One electron on the bare nuclei of C₃H₇NO (SMILES CCNC=O)

The 12 nuclei of C₃H₇NO are fixed by this idealized Z-matrix, in bohr and degrees:
C1
C2 C1 2.85
N3 C2 2.75 C1 111
C4 N3 2.6 C2 121 C1 160
O5 C4 2.3 N3 126 C2 −5
H6 C1 2.05 C2 111 N3 −60
H7 C1 2.05 C2 111 N3 60
H8 C1 2.05 C2 110 N3 180
H9 C2 2.05 C1 110 H6 60
H10 C2 2.05 C1 110 H6 180
H11 N3 1.9 C2 119 C1 −35
H12 C4 2.1 N3 112 C2 175
One nonrelativistic electron in ℝ³ has H = −½Δ − Σ Zᵢ/rᵢ in atomic units. We enclose the deepest levels of this ion, C₃H₇NO³⁹⁺.

Bounds are rounded outwards (lower ones down, upper ones up). Percentages come from the printed numbers.

Near a nucleus Z, the other 11 attract by Φ + U₁ + U₂ + …, where the multipole Uₗ has the angular mean square (Mₗrˡ)²/(2l+1), so M₁ is the field. Its 1s level should be near e = −Z²/2 − Φ. Distances are shown rounded, but all sums use them unrounded.
C1: Φ = 6/2.85 + 7/4.62 + 6/7.02 + 8/8.07 + 3×1/2.05 + 2×1/4.04 + 1/4.96 + 1/8.49 ≈ 7.745, so e ≈ −25.745. The fields, 0.74 from C2, 0.33 from N3, 0.24 from H6, 0.24 from H7 and 7 more, combine to M₁ = 1.16; M₂ = 0.246 and M₃ = 0.201.
C2: Φ = 6/2.85 + 7/2.75 + 6/4.66 + 8/5.39 + 2×1/4.06 + 1/4.04 + 2×1/2.05 + 1/4.03 + 1/6.45 ≈ 9.541, so e ≈ −27.541. The fields, 0.93 from N3, 0.74 from C1, 0.28 from C4, 0.27 from O5 and 7 more, combine to M₁ = 0.988; M₂ = 0.331 and M₃ = 0.252.
N3: Φ = 6/4.62 + 6/2.75 + 6/2.6 + 8/4.37 + 2×1/5.12 + 1/6.39 + 2×1/3.92 + 1/1.9 + 1/3.91 ≈ 9.461, so e ≈ −33.961. The fields, 0.89 from C4, 0.79 from C2, 0.42 from O5, 0.28 from C1 and 7 more, combine to M₁ = 0.946; M₂ = 0.533 and M₃ = 0.256.
C4: Φ = 6/7.02 + 6/4.66 + 7/2.6 + 8/2.3 + 1/7.37 + 1/7.71 + 1/8.61 + 1/4.95 + 1/5.44 + 1/3.88 + 1/2.1 ≈ 9.815, so e ≈ −27.815. The fields, 1.5 from O5, 1.0 from N3, 0.28 from C2, 0.23 from H12 and 7 more, combine to M₁ = 1.35; M₂ = 0.778 and M₃ = 0.404.
O5: Φ = 6/8.07 + 6/5.39 + 7/4.37 + 6/2.3 + 1/8.51 + 1/9.12 + 1/9.28 + 1/4.89 + 1/5.90 + 1/5.996 + 1/3.85 ≈ 7.202, so e ≈ −39.202. The fields, 1.1 from C4, 0.37 from N3, 0.21 from C2, 0.092 from C1 and 7 more, combine to M₁ = 1.81; M₂ = 0.567 and M₃ = 0.220.

Cutting space into disjoint balls and their exterior, with Neumann conditions, lowers every level. For a nucleus alone in a ball of radius d, the slopes of hydrogen's regular s and p solutions at Zd give floors, in units of Z²: O (d = 1) has its first two levels above −0.501×64 and −0.159×64; N (d = 0.8) has its first two levels above −0.503×49 and −0.181×49; C (d = 0.9) has its first two levels above −0.504×36 and −0.183×36; H (d = 0.6) has no level under −2.557. In N3's ball the others attract by at most Σ Z/(distance − 0.8) ≈ 6/3.82 + 6/1.95 + 6/1.8 + 8/3.57 + 2×1/4.32 + 1/5.59 + 2×1/3.12 + 1/1.1 + 1/3.11, which rounds up to 12.8. The exterior's potential is harmonic, so it is lowest on some ball's surface. For each ball, here are that attraction, the floors under its first two levels, and the floor under the potential on its surface.
ball | others | first | second | surface
C1 | 10.7 | −28.9 | −17.3 | −17.4
C2 | 13.5 | −31.7 | −20.1 | −20.2
N3 | 12.8 | −37.5 | −21.7 | −21.6
C4 | 14.5 | −32.7 | −21.1 | −21.2
O5 | 10.3 | −42.4 | −20.5 | −18.3
H11 (the worst H) | 13.2 | −15.8 | – | −14.9
So at most 5 levels lie under ρ = −21.7, set by N3's second level, and the ground energy is at least −42.4, against −800 for the united atom.

With that count, Temple's lower bound lies about σ²/(−21.7 − e) under the energy of a trial function with variance σ². A plain 1s has σ² ≈ M₁²/Z² + 9M₂²/2Z⁴ + 45M₃²/Z⁶. The factor 1 + Σ Uₗ(1/(lZ²) + r/((l+1)Z)), over l ≤ L, cancels those multipoles and gains about 9M₁²/4Z⁴ + 15M₂²/2Z⁶ + 525M₃²/8Z⁸.
C1: σ² ≈ 1.16²/36 + 0.246²/288 + 0.201²/1037 ≈ 0.038, and with every remainder bounded it is at most 0.039, costing 0.039/4.05 = 0.0096. Polarizing gains 0.0023 + 9.7×10⁻⁶ + 1.6×10⁻⁶, and leaves σ² ≤ 0.00047, 0.00012, 6.5×10⁻⁵ for L = 1, 2, 3.
C2: σ² ≈ 0.988²/36 + 0.331²/288 + 0.252²/1037 ≈ 0.028, and with every remainder bounded it is at most 0.028, costing 0.028/5.84 = 0.0048. Polarizing gains 0.0017 + 1.8×10⁻⁵ + 2.5×10⁻⁶, and leaves σ² ≤ 0.00057, 0.00012, 4.0×10⁻⁵ for L = 1, 2, 3.
N3: σ² ≈ 0.946²/49 + 0.533²/534 + 0.256²/2614 ≈ 0.019, and with every remainder bounded it is at most 0.019, costing 0.019/12.3 = 0.0015. Polarizing gains 0.00084 + 1.8×10⁻⁵ + 7.5×10⁻⁷, and leaves σ² ≤ 0.00059, 3.9×10⁻⁵, 7.7×10⁻⁶ for L = 1, 2, 3.
C4: σ² ≈ 1.35²/36 + 0.778²/288 + 0.404²/1037 ≈ 0.053, and with every remainder bounded it is at most 0.054, costing 0.054/6.12 = 0.0088. Polarizing gains 0.0032 + 9.7×10⁻⁵ + 6.4×10⁻⁶, and leaves σ² ≤ 0.0026, 0.00037, 0.00014 for L = 1, 2, 3.
O5: σ² ≈ 1.81²/64 + 0.567²/910 + 0.220²/5825 ≈ 0.052, and with every remainder bounded it is at most 0.052, costing 0.052/17.5 = 0.0030. Polarizing gains 0.0018 + 9.2×10⁻⁶ + 1.9×10⁻⁷, and leaves σ² ≤ 0.00051, 3.9×10⁻⁵, 2.7×10⁻⁵ for L = 1, 2, 3.

Lehmann's method treats the 5 functions together: if (H−λ)(H−ρ) is negative on the span of m of them, m levels lie between λ and ρ. Terms between sites are bounded by Cauchy–Schwarz. This and Ritz's upper bounds take 0.6 s of interval arithmetic. The table has each level's enclosure without polarization, its widths before rounding as L grows, and the best enclosure.
level | near | L=0 | widths at L=1, 2, 3 | best | width/Φ
1 | O5 | [−39.2050, −39.2019] | 3×10⁻⁵, 2×10⁻⁶, 1×10⁻⁶ | [−39.203815, −39.203813] | 3×10⁻⁵%
2 | N3 | [−33.9628, −33.9612] | 5×10⁻⁵, 3×10⁻⁶, 6×10⁻⁷ | [−33.9620940, −33.9620933] | 7×10⁻⁶%
3 | C4 | [−27.8239, −27.8150] | 0.0004, 6×10⁻⁵, 2×10⁻⁵ | [−27.81838, −27.81834] | 0.0004%
4 | C2 | [−27.5456, −27.5407] | 0.0001, 2×10⁻⁵, 7×10⁻⁶ | [−27.542473, −27.542465] | 8×10⁻⁵%
5 | C1 | [−25.7547, −25.7451] | 0.0001, 3×10⁻⁵, 2×10⁻⁵ | [−25.74755, −25.74753] | 0.0003%

The C levels spread over at least 2.07, from C4 up to C1. To more digits C4's e is in [−27.8150956, −27.8150955], so level 3 lies between 0.00324 and 0.00329 below it. The balls' −42.4 was 8.2% too low.